Delsarte–Yudin bounds for 18 axes on ℝP³ with the soft-core repulsion 1/(1 + (r/0.8)³)

N = 18 undirected axes in ℝ⁴ act as classical particles. Two at an angle θ have the distance r = sin θ. (As unit quaternions they are orientations of a rigid body, and θ is half the rotation angle.) The energy E sums 1/(1 + (r/0.8)³) over all 153 pairs, and E₀ is its minimum. Particles may coincide.

Bounds, including those on the energy's second difference in N, are rounded outwards (lower ones down, upper ones up). Gaps and the slack on the trial come from the printed bounds.

Write 1/(1 + (r/0.8)³) as f(t), with t = cos²θ. The zonal polynomials of ℝP³ are P₁ = (4t − 1)/3, P₂ = (16t² − 12t + 1)/5, P₃ = (64t³ − 80t² + 24t − 1)/7, P₄ = (256t⁴ − 448t³ + 240t² − 40t + 1)/9, P₅ = (1024t⁵ − 2304t⁴ + 1792t³ − 560t² + 60t − 1)/11, … By the addition theorem, each structure factor S_k = 1 + (1/9) Σ_pairs P_k(t) is a sum of squares. For h = Σ c_k P_k,
E = 162 c₀ − 9 h(1) + Σ_pairs (f − h) + 9 Σ_(k≥1) c_k S_k,
so E₀ ≥ 162 c₀ − 9 h(1) if h ≤ f and c₁, c₂, … ≥ 0. Numerically f = 0.466 + 0.458 P₁ + 0.127 P₂ − 0.00737 P₃ − 0.0227 P₄ − 0.0124 P₅ − 0.00477 P₆ + … The negative P₃ term rules out h = f.

Linear programs find h, and interval arithmetic proves h ≤ f. The dual optimum (uncertified) gives a particle w partners at each contact point t, and its first negative S_k shows the least degree worth trying next.
degree | t (w) with w ≥ 0.01 | f(t) | lower bound | next S_k ≤ −0.002 (k ≤ 20) | seconds
1 | 0.206 (17) | 0.42 | 64.22 | S₂ = −1.7 | 0.05
2 | 0 (4.5), 0.249 (12), 1 (0.5) | 0.339, 0.44, 1 | 65.820 | – | 0.03

The best of 300 descents has, numerically, the same distances around every particle. Its pairs lie at t = 0 (×45), 0.030 (×18), 1/4 (×36), 0.384 (×36), 0.452 (×18), where f = 0.3386, 0.3488, 0.4408, 0.5146, 0.5576 (at the unrounded t). Its S_k start 0, 0.0023, 0.61, 2.4, 0.082, 1.1. Its verified energy gives 65.820 ≤ E₀ ≤ 65.948. Random positions average 71.371, so the correlation energy (the amount that the upper bound saves) is 5.423. Relative to the correlation energy, the gap is 32% at degree 1 and 2.4% at 2.

A short certificate is exactly
h = 0.4618 + 0.433 P₁ + 0.105 P₂,
with h ≤ f proved on 17 subintervals. It has h(1) = 0.9998 against f(1) = 1, so E₀ ≥ 65.813. Its slack on the trial is 0.135. From unrounded values, the S_k supply 1.6% of that. The table shares out the rest, assigning the trial's pairs to the nearest local minimum of f − h.
t | P₁, P₂ | f | h | pairs | share of slack
0 | −0.333, 0.2 | 0.3386 | 0.3385 | 63 | 10.6%
0.253 | 0.004, −0.202 | 0.4423 | 0.4423 | 90 | 87.8%
1 | 1, 1 | 1.0000 | 0.9998 | 0 | 0%

The same h gives E₀ ≥ 0.2309N² − 0.4999N for every N.
N | lower | trial's sites × occupancy | upper
16 | 51.112 | 16×1 | 51.219
17 | 58.231 | 1×2 + 15×1 | 58.361
18 | 65.813 | 18×1 | 65.948
19 | 73.856 | 19×1 | 74.042
20 | 82.362 | 20×1 | 82.573
With the best bounds for 18, this puts E₀(19) − 2E₀(18) + E₀(17) between 0.19 and 0.77.